Inner projections for Hooke's atom

Two electrons in ℝ³ have H = ½(p₁² + p₂² + r₁² + r₂²) + V in oscillator units, with V = 10/r at distance r. In atomic units that is ω = 1/100. E is the lowest level with relative angular momentum 4 (a singlet) and an unexcited centre of mass.

Bounds are rounded outwards (lower ones down, upper ones up). Gaps come from the printed numbers.

Write the state as f(r) times the free r⁴ exp(−r²/4). On f, H = 7 + K + V, and means ⟨…⟩ have the weight r¹⁰ exp(−r²/2). Here Krᵏ = k rᵏ − k(k + 9) rᵏ⁻², so Kr = −10/r + r and Kr² = −22 + 2r². Its levels are 0, 2, 4, 6, … ⟨Krᵏ⟩ = 0 and ⟨r⟩ = μ = (256/63)√(2/π) ≈ 3.242198 give ⟨r⁻¹⟩ = (1/10)μ, ⟨r²⟩ = 11, ⟨r³⟩ = 12μ, ⟨r⁴⟩ = 143 and ⟨r⁵⟩ = 168μ.

Schwarz's inequality gives V ≥ |g⟩⟨g|/⟨g²/V⟩ for any g. Choosing g = (K − ε)f makes this weaker repulsion solvable: it lifts as many of K's levels above ε as the quadratic form G = ⟨fg⟩ + ⟨g²/V⟩ has negative directions. Try f = 1 + r, with Kf = −10/r + r and 1/V = r/10:
⟨f²⟩ = ⟨1 + 2r + r²⟩ = 1 + 2μ + 11 = 12 + 2μ
⟨f Kf⟩ = ⟨−10/r − 10 + r + r²⟩ = −μ − 10 + μ + 11 = 1
⟨rf²⟩ = ⟨r + 2r² + r³⟩ = μ + 22 + 12μ = 22 + 13μ
⟨rf Kf⟩ = ⟨−10 − 10r + r² + r³⟩ = −10 − 10μ + 11 + 12μ = 1 + 2μ
⟨r(Kf)²⟩ = ⟨100/r − 20r + r³⟩ = 10μ − 20μ + 12μ = 2μ.
So G ≈ 1.64844 − 19.9813ε + 6.41486ε², negative from 0.085 to 3.030. K's next level is 2, so this proves only E − 7 ≥ 2. This f has the exact cusp, so (K + V)f = 10 + r, with mean 3.06551 and variance 0.116. Temple's bound would need a mean below the free level 2.

At ε = 3.012, two levels must be lifted:
f = 1 + 0.25r − 0.15r²
g = −2.5/r + 0.288 − 0.503r + 0.1518r²
⟨fg⟩ ≈ −0.3619
⟨g²/V⟩ ≈ 0.1433;
f = 1 + 0.083r + 0.35r²
g = −0.83/r − 10.712 − 0.166996r − 0.3542r²
⟨fg⟩ ≈ ⟨−0.83/r − 10.78089 − 1.346592r − 4.117261r² − 0.0878472r³ − 0.12397r⁴⟩ ≈ −81.8513
⟨g²/V⟩ ≈ ⟨0.06889/r + 1.778192 + 11.50242r + 0.4165694r² + 0.7616268r³ + 0.01183r⁴ + 0.01254576r⁵⟩ ≈ 81.8333.
G ≈ [[−0.2186, −0.00127], [−0.00127, −0.0180]] is negative definite, so E − 7 ≥ 3.012. Bazley's projection on 1, 2, 4, 8 and 16 of K's eigenfunctions gives 2.000, 3.012615, 3.012640, 3.0126617 and 3.01266415.

Building f from the first n of 1, r, r², …, with Rayleigh–Ritz in the same, encloses E − 7. Gaps are relative to V's shift of this level, about 3.01.
n | lower | upper | gap | time
2 | 3.008 | 3.022 | 0.47% | 8 ms
3 | 3.012619 | 3.012713 | 0.0031% | 9 ms
4 | 3.01266429443 | 3.01266429451 | 2.7×10⁻⁹% | 10 ms
So 10.01266429443 ≤ E ≤ 10.01266429451.